The equation of state of the Hubbard model on the triangular necklace

Spin-½ electrons move on an infinite one-dimensional lattice with sites A, B and C in each cell. Each cell's bonds, with the far end's cell offset in brackets, are of three types:
  α (in triangles): A–B, A–C, with t = 1
  β (in triangles): B–C, with t = 1
  γ (backbone): A–A(1), with t = 0.25
Coordination numbers are 4 for A, and 2 for B and C.

  H = −Σ_bonds t T_ij + Σ_sites U d_i,

with T_ij = Σ_σ (c†_iσ c_jσ + h.c.), n_i = n_i↑ + n_i↓ and d_i = n_i↑ n_i↓. Here U = 2. Let e(n) be the ground-state energy per site at n electrons per site. What do bounds on it prove about the chemical potential, the charge gap at n = 1 and phase separation?

Bounds are rounded outwards (lower ones down, upper ones up), the lines' intercepts down and trial values Φ up; a tiny safety margin can shift even round values. Percentages come from the printed numbers.

Lower bounds come from Anderson's argument. In a symmetry-averaged state equivalent terms have equal means, so one cell of H − μ Σ n_i has the same mean as any cluster operator h with the same total coefficient for each type of term. That mean is at least the lowest level of h over all particle numbers. The equivalent sites are B ~ C. The coefficients are optimized on the sites A0 B0 C0 A1, and then on A0 A1 B1 C1 A2 B2 C2 A3, there with T_ij and S_i·S_j allowed on further pairs (S_i the spin at i), in 4 s a point. Sites are named by position, so B1 is site B of cell 1. Upper bounds are from matrix-product states of bond dimension up to 56. The gap between the two is given relative to the energy that the upper bound gains over uncorrelated sites, filled at random so as to minimize just the on-site terms.

At n = 1, with sites numbered from 1 as listed, the coefficients on four sites, at μ = 1.86, round to
  h = −2(T_12 + T_13)/2 − T_23 − 0.25 T_14 + 2.21 d_1 − 0.21 d_4 + 4(d_2 + d_3)/2 − 2 n_1 + 0.14 n_4 − 3.72(n_2 + n_3)/2.
With 0, 1, 2, … electrons the lowest levels are about 0.00, −3.91, −7.28, −7.69, −7.746, −7.746, −7.52, −6.38, −5.16. The proved minimum gives e ≥ [−7.7462 + 1.86 × 3]/3 ≥ −0.7221. A separate certificate, not shown, has less rounded coefficients, and its own minimum over all particle numbers gives −0.7220.

The table's other lower bounds, including all those on 8 sites, come from separate certificates that are not shown. Unless stated otherwise, what follows uses the better lower bound in each row. Each certificate holds at every density, as a line of slope μ below e(n).
n | lower bound, 4 sites | lower bound, 8 sites | upper bound | uncorrelated sites | gap | the better bound's line
1/6 | −0.3644 | −0.3598 | −0.3555 | 0 | 1.2% | −0.0135 − 2.078n
1/3 | −0.7005 | −0.6853 | −0.6800 | 0 | 0.78% | −0.1137 − 1.715n
1/2 | −0.9871 | −0.9389 | −0.9341 | 0 | 0.51% | −0.2359 − 1.406n
2/3 | −1.1667 | −1.1607 | −1.1605 | 0 | 0.017% | −0.8761 − 0.427n
5/6 | −0.9793 | −0.9455 | −0.9381 | 0 | 0.79% | −2.1105 + 1.398n
1 | −0.7220 | −0.6764 | −0.6662 | 0 | 1.5% | −2.5344 + 1.858n
4/3 | −0.0469 | −0.0245 | −0.0201 | 0.6667 | 0.64% | −3.2845 + 2.445n
5/3 | 0.9320 | 0.9491 | 0.9585 | 1.3333 | 2.5% | −4.0159 + 2.979n
11/6 | 1.4414 | 1.4514 | 1.4576 | 1.6667 | 3.0% | −4.386 + 3.184n
Exactly, e(0) = 0 and e(2) = 2.

Since e is convex, its slopes on either side of n lie between those of any chords to a lower and a higher density. The best chords give:
  n = 1/6: μ ≥ (−0.3598 − 0)/(1/6) ≥ −2.16 and μ ≤ (−0.6800 + 0.3598)/(1/6) ≤ −1.92
  n = 1/3: μ ≥ (−0.6853 + 0.3555)/(1/6) ≥ −1.98 and μ ≤ (−0.9341 + 0.6853)/(1/6) ≤ −1.49
  n = 1/2: μ ≥ (−0.9389 + 0.6800)/(1/6) ≥ −1.56 and μ ≤ (−1.1605 + 0.9389)/(1/6) ≤ −1.32
  n = 2/3: μ ≥ (−1.1607 + 0.9341)/(1/6) ≥ −1.36 and μ ≤ (−0.9381 + 1.1607)/(1/6) ≤ 1.34
  n = 5/6: μ ≥ (−0.9455 + 1.1605)/(1/6) ≥ 1.29 and μ ≤ (−0.6662 + 0.9455)/(1/6) ≤ 1.68
  n = 1: μ ≥ (−0.6764 + 0.9381)/(1/6) ≥ 1.57 and μ ≤ (−0.0201 + 0.6764)/(1/3) ≤ 1.97
  n = 4/3: μ ≥ (−0.0245 + 0.6662)/(1/3) ≥ 1.92 and μ ≤ (0.9585 + 0.0245)/(1/3) ≤ 2.95
  n = 5/3: μ ≥ (0.9491 + 0.0201)/(1/3) ≥ 2.90 and μ ≤ (1.4576 − 0.9491)/(1/6) ≤ 3.06
  n = 11/6: μ ≥ (1.4514 − 0.9585)/(1/6) ≥ 2.95 and μ ≤ (2 − 1.4514)/(1/6) ≤ 3.30
The charge gap at n = 1, the jump of the slope, is at most 1.97 − 1.57 = 0.4. Chords cannot show that it is positive.

If two densities coexist, e is linear between them. That rules out these pairs, and any that enclose them:
  0 and 1/3: mixed with weights 1/2 and 1/2, they have energy at least −0.3427, but e(1/6) ≤ −0.3555;
  1/6 and 1/2: mixed with weights 1/2 and 1/2, they have energy at least −0.6494, but e(1/3) ≤ −0.6800;
  1/3 and 2/3: mixed with weights 1/2 and 1/2, they have energy at least −0.9230, but e(1/2) ≤ −0.9341;
  1/2 and 5/6: mixed with weights 1/2 and 1/2, they have energy at least −0.9422, but e(2/3) ≤ −1.1605;
  2/3 and 1: mixed with weights 1/2 and 1/2, they have energy at least −0.9186, but e(5/6) ≤ −0.9381;
  5/6 and 4/3: mixed with weights 2/3 and 1/3, they have energy at least −0.6385, but e(1) ≤ −0.6662;
  1 and 5/3: mixed with weights 1/2 and 1/2, they have energy at least 0.1363, but e(4/3) ≤ −0.0201;
  4/3 and 11/6: mixed with weights 1/3 and 2/3, they have energy at least 0.9594, but e(5/3) ≤ 0.9585;
  5/3 and 2: mixed with weights 1/2 and 1/2, they have energy at least 1.4745, but e(11/6) ≤ 1.4576.

At a given μ the density minimizes e − μn. A line a + sn and a trial value Φ of e − μn then require a + (s − μ)n ≤ Φ.
  At μ = −1 the state with n = 2/3 reaches −0.4938, so n ≥ (−0.4938 + 0.2359)/(−1.406 + 1) ≥ 0.63 and n ≤ (−0.4938 + 0.8761)/(−0.427 + 1) ≤ 0.67.
  At μ = 0 the state with n = 2/3 reaches −1.1605, so n ≥ (−1.1605 + 0.8761)/(−0.427) ≥ 0.66 and n ≤ (−1.1605 + 2.1105)/1.398 ≤ 0.68.
  At μ = 1 the state with n = 2/3 reaches −1.8271, so n ≥ (−1.8271 + 0.8761)/(−0.427 − 1) ≥ 0.66 and n ≤ (−1.8271 + 2.1105)/(1.398 − 1) ≤ 0.72.
  At μ = 2 the state with n = 4/3 reaches −2.6867, so n ≥ (−2.6867 + 2.5344)/(1.858 − 2) ≥ 1.07 and n ≤ (−2.6867 + 3.2845)/(2.445 − 2) ≤ 1.35.